Density-matrix bounds for SiCSi as the Si1–C bond stretches, (6e, 6o)

The model geometry is linear, with these bond lengths in Å: each Si–C 1.70. From there Si1–C is set to r = 1.4, 1.7, 2, 2.5, 2.9, 3.4 and 4.2 Å, the pieces moving rigidly. At each point H is the Coulomb Hamiltonian of 6 electrons in the 6 natural orbitals of a ¹A₁ CASSCF/def2-SVP solution, with 14 inner orbitals (9 a₁, 2 b₁, 3 b₂) kept full. This finite model is defined by its integrals in double precision, and its lower bounds say nothing about the continuum.

Orbitals at 1.7 Å (C2v labels; main atomic weights):
1 (a₁): σ(Si1–C); C 2p 39%, Si1 3s 29%, C 2s 18%
2 (b₁): π(Si–C); C 2p 56%, Si1 3p 27%
3 (a₁): σ on Si1; Si1 3s 54%, Si1 3p 39%
4 (b₂): π*(Si1–C); Si1 3p 72%, C 2p 8%, non-valence 17%
5 (b₁): π*(Si1–C); Si1 3p 60%, C 2p 36%
6 (a₁): σ*(Si1–C); Si1 3p 44%, C 2s 19%, C 2p 18%

E(r) is H's lowest singlet eigenvalue, in millihartree (mEh) from −615.397 hartree. The correlation energy will mean its depth below the restricted Hartree–Fock solution of H that is reached from Φ, the closed-shell determinant of these orbitals with most weight in that state. How do the lower bounds hold up along this path, and do MP2 or coupled cluster fall below them?

Energy bounds are rounded outwards (lower ones down, upper ones up), and MP2, CCSD and CCSD(T) energies towards E. The bounds' gaps, and the percentages that follow, come from the printed numbers.

⟨H⟩ is linear in the one- and two-electron density matrices (the moments), so its minimum under conditions that every state obeys is a lower bound, here certified in interval arithmetic. The minimizing moments are called the optimum. With annihilators a, occupations n = a†a and their total N, ⟨B†B⟩ ≥ 0 for any linear combination B of monomials aa (D), a†a† (Q) or a†a (G). For aaa (T1) or a†aa (T2), the three-electron terms cancel in ⟨B†B + BB†⟩ ≥ 0. The moments are spin-invariant, and obey the sum rules ⟨X(N − 6)⟩ = ⟨XS_z⟩ = 0 for X = 1 or a†a.

Full CI gives the trial state Ψ (¹A₁), which is numerically exact, so the gaps below are the lower bounds' own slack.
r | natural occupations | weight of Φ | correlation energy | E ≤
1.4 Å | 1.99 1.98 1.95 0.04 0.02 0.01 | 0.96 | 44.0 | 45.115
1.7 Å | 1.98 1.96 1.95 0.05 0.05 0.02 | 0.95 | 52.7 | −52.323
2 Å | 1.97 1.94 1.88 0.12 0.05 0.04 | 0.90 | 72.9 | −15.648
2.5 Å | 1.96 1.90 1.58 0.42 0.09 0.05 | 0.74 | 121 | 73.167
2.9 Å | 1.96 1.80 1.34 0.66 0.20 0.05 | 0.59 | 152 | 119.570
3.4 Å | 1.96 1.52 1.13 0.87 0.48 0.04 | 0.39 | 150 | 147.842
4.2 Å | 1.96 1.18 1.03 0.97 0.82 0.04 | 0.24 | 147 | 158.388

Lower bounds, with each gap as a share of the correlation energy:
r | DQ | DQG | DQG+T1 | DQG+T1+T2
1.4 Å | −36.4 (185%) | 42.85 (5.1%) | 44.682 (0.98%) | 45.072 (0.098%)
1.7 Å | −152.3 (190%) | −56.68 (8.3%) | −53.349 (1.9%) | −52.425 (0.19%)
2 Å | −173.4 (216%) | −22.61 (9.6%) | −17.87 (3.0%) | −15.941 (0.40%)
2.5 Å | −253 (270%) | 63.27 (8.2%) | 69.11 (3.4%) | 72.353 (0.67%)
2.9 Å | −312 (284%) | 109.49 (6.6%) | 115.44 (2.7%) | 118.586 (0.65%)
3.4 Å | −348 (331%) | 139.60 (5.5%) | 145.29 (1.7%) | 147.126 (0.48%)
4.2 Å | −372 (361%) | 154.55 (2.6%) | 157.908 (0.33%) | 158.287 (0.069%)
mean seconds | 0.04 | 0.07 | 0.1 | 0.4

Next is the DQG optimum, uncertified. An eigenvalue is the least value of a condition's mean square over B with coefficients of norm 1 (– if above −10⁻⁵).
r | DQG gap | largest difference from Ψ's occupations | T1 eigenvalue | T2 eigenvalue | gap closed by T1
1.4 Å | 2.265 | 0.0032 | −0.0031 | −0.0062 | 81%
1.7 Å | 4.357 | 0.0088 | −0.0064 | −0.012 | 76%
2 Å | 6.962 | 0.020 | −0.014 | −0.019 | 68%
2.5 Å | 9.897 | 0.017 | −0.021 | −0.028 | 59%
2.9 Å | 10.08 | 0.028 | −0.032 | −0.044 | 59%
3.4 Å | 8.242 | 0.045 | −0.054 | −0.073 | 69%
4.2 Å | 3.838 | 0.060 | −0.059 | −0.098 | 87%

At 1.7 Å, Ψ has the leading weights |222000⟩ 0.945, |220200⟩ 0.021, |202020⟩ 0.015 (digits are occupations of that point's natural orbitals, in order). The DQG optimum violates T1, for example on orbitals 2 [π(Si–C)], 3 [σ on Si1], 4, 5 [π*(Si1–C)] and 6 [σ*(Si1–C)]. Take B₁ = a₆↓a₄↑a₂↑ and B₂ = a₅↑a₄↑a₃↓ (braces are anticommutators).
rounded mean of | Ψ | DQG
{B₁†, B₁} = n₂↑n₄↑n₆↓ + (1−n₂↑)(1−n₄↑)(1−n₆↓) = 1 − n₂↑ − n₄↑ − n₆↓ + n₂↑n₄↑ + n₂↑n₆↓ + n₄↑n₆↓ | 0.0175 | 0.0130
{B₂†, B₂} = n₃↓n₄↑n₅↑ + (1−n₃↓)(1−n₄↑)(1−n₅↑) | 0.0021 | 0.0016
{B₁†, B₂} = [n₄↑ + (1−n₄↑)]a†₂↑a†₆↓a₅↑a₃↓ = a†₂↑a†₆↓a₅↑a₃↓ | −0.0049 | −0.0079
In the last column the cross term's size exceeds the Cauchy–Schwarz limit √(0.0130×0.0016) = 0.0046. For B = B₁ + 2B₂, ⟨B†B + BB†⟩ = 0.0130 + 4×0.0016 − 4×0.0079 = −0.0122, against 0.0063 in Ψ. Alone, this 2×2 block gives E ≥ −56.43, closing 5.7% of the gap.

That optimum also violates T2, for example on orbitals 2 [π(Si–C)], 3 [σ on Si1] and 5 [π*(Si1–C)]. Take B₁ = a†₅↓a₃↓a₂↑ and B₂ = a†₃↑a₅↑a₂↑.
rounded mean of | Ψ | DQG
{B₁†, B₁} = n₂↑n₃↓(1−n₅↓) + (1−n₂↑)(1−n₃↓)n₅↓ = n₅↓ + n₂↑n₃↓ − n₂↑n₅↓ − n₃↓n₅↓ | 0.9501 | 0.9589
{B₂†, B₂} = n₂↑(1−n₃↑)n₅↑ + (1−n₂↑)n₃↑(1−n₅↑) | 0.0020 | −0.0001
{B₁†, B₂} = [n₂↑ + (1−n₂↑)]a†₃↑a†₃↓a₅↓a₅↑ = a†₃↑a†₃↓a₅↓a₅↑ | −0.0355 | −0.0546
The last column's −0.0001 for B₂ is already impossible, and the cross term makes it worse. For B = B₁ + 11B₂, ⟨B†B + BB†⟩ = 0.9589 − 121×0.0001 − 22×0.0546 = −0.2544, against 0.4111 in Ψ. Alone, this 2×2 block gives E ≥ −56.50, closing 4.1% of the gap.

At 2.9 Å, where the DQG gap is largest in mEh, Ψ has the leading weights |222000⟩ 0.586, |220200⟩ 0.267, |211110⟩ 0.048. The DQG optimum violates T1, for example on orbitals 2 [σ(Si1–C)], 3 [π(Si–C)], 4 [π*(Si1–C)] and 5 [σ*(Si1–C)]. Take B₁ = a₅↓a₅↑a₃↑ and B₂ = a₅↑a₄↓a₂↑.
rounded mean of | Ψ | DQG
{B₁†, B₁} = n₃↑n₅↑n₅↓ + (1−n₃↑)(1−n₅↑)(1−n₅↓) = 1 − n₃↑ − n₅↑ − n₅↓ + n₃↑n₅↑ + n₃↑n₅↓ + n₅↑n₅↓ | 0.318 | 0.349
{B₂†, B₂} = n₂↑n₄↓n₅↑ + (1−n₂↑)(1−n₄↓)(1−n₅↑) | 0.033 | −0.004
{B₁†, B₂} = −[n₅↑ + (1−n₅↑)]a†₃↑a†₅↓a₄↓a₂↑ = −a†₃↑a†₅↓a₄↓a₂↑ | −0.089 | −0.072
The last column's −0.004 for B₂ is already impossible, and the cross term makes it worse. For B = B₁ + 3B₂, ⟨B†B + BB†⟩ = 0.349 − 9×0.004 − 6×0.072 = −0.119, against 0.081 in Ψ. Alone, this 2×2 block gives E ≥ 109.87, closing 3.8% of the gap.

That optimum also violates T2, for example on orbitals 2 [σ(Si1–C)], 3 [π(Si–C)] and 5 [σ*(Si1–C)]. For B = a†₃↓a₅↑a₂↑, {B†, B} = n₂↑(1−n₃↓)n₅↑ + (1−n₂↑)n₃↓(1−n₅↑) = n₃↓ − n₂↑n₃↓ + n₂↑n₅↑ − n₃↓n₅↑ has the mean 0.003 in Ψ, but −0.014 in that optimum. Alone, this inequality gives E ≥ 109.72, closing 2.3% of the gap.

At 4.2 Å, Ψ has the leading weights |222000⟩ 0.242, |211110⟩ 0.228, |220200⟩ 0.223. The DQG optimum violates T2, for example on orbitals 2 [σ(Si1–C)], 3 [π(Si–C)], 4 [π*(Si1–C)] and 5 [σ*(Si1–C)]. Take B₁ = a†₅↓a₄↑a₂↓ and B₂ = a†₅↓a₅↑a₃↓.
rounded mean of | Ψ | DQG
{B₁†, B₁} = n₂↓n₄↑(1−n₅↓) + (1−n₂↓)(1−n₄↑)n₅↓ = n₅↓ + n₂↓n₄↑ − n₂↓n₅↓ − n₄↑n₅↓ | 0.416 | 0.492
{B₂†, B₂} = n₃↓n₅↑(1−n₅↓) + (1−n₃↓)(1−n₅↑)n₅↓ | 0.193 | 0.025
{B₁†, B₂} = [(1−n₅↓) + n₅↓]a†₂↓a†₄↑a₅↑a₃↓ = a†₂↓a†₄↑a₅↑a₃↓ | 0.241 | 0.186
In the last column the cross term's size exceeds the Cauchy–Schwarz limit √(0.492×0.025) = 0.111. For B = B₁ − 2B₂, ⟨B†B + BB†⟩ = 0.492 + 4×0.025 − 4×0.186 = −0.152, against 0.224 in Ψ. Alone, this 2×2 block, the better of two tried, gives E ≥ 154.65, closing 2.6% of the gap.

MP2, CCSD (iterated from the CISD amplitudes) and CCSD(T) are floating-point values for the same H, on the restricted Hartree–Fock solution that Φ relaxes to. A value below a lower bound is marked with the first rung that shows it. A – means that the method was not run, the reference being too poor, or did not converge. Unmarked values lie above E.
r | HOMO–LUMO gap (hartree) | MP2 | CCSD | CCSD(T)
1.4 Å | 0.59 | 57.4 | 45.278 | 45.190
1.7 Å | 0.51 | −37.1 | −51.99 | −52.178
2 Å | 0.37 | 5.8 | −14.34 | −15.17
2.5 Å | 0.24 | 104.1 | 75.8 | 74.12
2.9 Å | 0.20 | 209.1 | 125.8 | 83.7 < DQG
3.4 Å | 0.20 | 281.1 | – | –
4.2 Å | 0.23 | 290.6 | – | –
CCSD(T) is below this H's exact energy at 2.9 Å, by at least 118.586 − 83.7 = 34.886 mEh (23% of the correlation energy).

One point's lower bound and another's upper bound enclose E(4.2 Å) − E(1.7 Å), which the trial energies put at 210.711.
conditions | at least | at most | width over that
DQG | 154.55 − (−52.323) = 206.873 | 158.388 − (−56.68) = 215.068 | 3.9%
DQG+T1 | 157.908 − (−52.323) = 210.231 | 158.388 − (−53.349) = 211.737 | 0.71%
DQG+T1+T2 | 158.287 − (−52.323) = 210.61 | 158.388 − (−52.425) = 210.813 | 0.096%
DQG proves that 1.7 Å is the lowest of these points in this orbital space, whereas DQ cannot rule out 2 Å, 2.5 Å, 2.9 Å, 3.4 Å or 4.2 Å.